Diffusion coefficient of an exclusion process with longer or concerted jumps

Each site of an infinite chain is empty (0) or holds a particle (1). Strings of adjacent sites change at these rates:
0101 ⇌ 0011: 4 both ways
1100 ⇌ 1010: 4 both ways
1000 ⇌ 0001: 1 both ways
1010 ⇌ 0101: 2 both ways
In equilibrium the sites are independent, and 0, 1 have probabilities 1/4, 3/4. Particles are conserved, so there is no gap: if nothing else is conserved, hydrodynamics predicts that a wave of small wave number k relaxes at the rate Dk². Bound the Green–Kubo coefficient D.

Bounds are rounded outwards (lower ones down, upper ones up). Percentages come from the printed bounds, and the one after “at least” is rounded down.

The density is 3/4, and the particle number's variance per site is χ = 3/16. By the Varadhan–Spohn formula, Dχ is the infimum of ΣPc(d + δG)². The sum is over the forward moves, of probability P, rate c and particle displacement d, and δG is the change in any weighted count G of local patterns. G = 0 gives Dχ ≤ (9/256)(4) + (9/256)(4) + (3/256)(9) + (9/256)(2)(4) = 171/256, so D ≤ 57/16.

Upper bounds. Let N count a pattern, with * for any site. Scaling one count optimally removes b²/A, where b = ΣPc·d·δG and A = ΣPc·δG². For G = N(1*11) − N(11*1), the flux Pc, in units of 1/1048576, splits by (d, δG) as (1, −1): 120960, (1, 0): 163584, (1, 1): 10368, (2, 0): 48672, (2, 1): 22464, (2, 2): 2592, (3, −2): 243, (3, −1): 2484, (3, 0): 6834, (3, 1): 2484, (3, 2): 243. The distinct gains from a pattern of up to 4 sites that contains no 0, alone or less its mirror image:
G | b | A | D ≤
N(1*11) | −27/1024 | 0.1310 | 3.535
N(1*11) − N(11*1) | −27/512 | 0.1631 | 3.472

Lower bounds. Take other reversible rates a, of either sign, on the same moves, such that forward minus backward rates in a window equal h(window less its last site) − h(window less its first). Then ΣPa·δG = 0 for every G, and Cauchy–Schwarz gives Dχ ≥ (ΣPad)²/Σ(Pa²/c).
With each rule padded to 4 sites, take a = 4 for 0101→0011, 4 for 1100→1010, 5 for 1000→0001, 8 for 1010→0101. Then h = 5[**1] + 5[*1*] − [*11] + 5[1**] − [1*1] − [11*] − 3[111], where brackets test a pattern. So Dχ ≥ (261/256)²/(435/256), and D ≥ 261/80.
With each rule padded to 6 sites, take a = 3 for 001010→000110, 3 for 001011→000111, 4 for 101010→100110, 4 for 101011→100111, 3 for 011000→010100, 4 for 011001→010101, 3 for 111000→110100, 4 for 111001→110101, 3 for 010000→000010, 4 for 010001→000011, 4 for 110000→100010, 5 for 110001→100011, 8 for 010100→001010, 7 for 010101→001011, 7 for 110100→101010, 6 for 110101→101011. Then h = 3[***1*] + [***11] + 3[**1**] + [**11*] − [**111] + 3[*1***] + 2[*1*1*] − 2[*1*11] + [*11**] − 6[*111*] + 2[*1111] − [1***1] + 3[1*1*1] − 2[1*111] + [11***] − 2[11*1*] + 2[11*11] − [111**] − 2[111*1] + 2[1111*]. So Dχ ≥ (225/256)²/(5085/4096), and D ≥ 375/113.

Optimizing over all patterns, or all such rates, within a window:
sites | independent choices of a | D ≥ | D ≤ | seconds
2 | – | – | 3.563 | <0.01
3 | – | – | 3.563 | <0.01
4 | 2 | 3.262 | 3.472 | 0.01
5 | – | – | 3.472 | 0.03
6 | 4 | 3.322 | 3.462 | 0.1
7 | – | – | 3.462 | 0.5
8 | 11 | 3.444 | 3.460 | 2
10 | 41 | 3.449 | – | 1

So 3.449 ≤ D ≤ 3.460, a width of 0.32% of the upper bound. The uncorrelated estimate G = 0 is too high by at least 2.9%. With the same rates at other densities (a on 8 sites, G on 7):
density | bound from G = 0 | D ≥ | D ≤
1/4 | 8.063 | 7.943 | 7.970
1/2 | 6.250 | 6.032 | 6.080
9/10 | 1.530 | 1.503 | 1.506
27/28 | 0.5625 | 0.5586 | 0.5588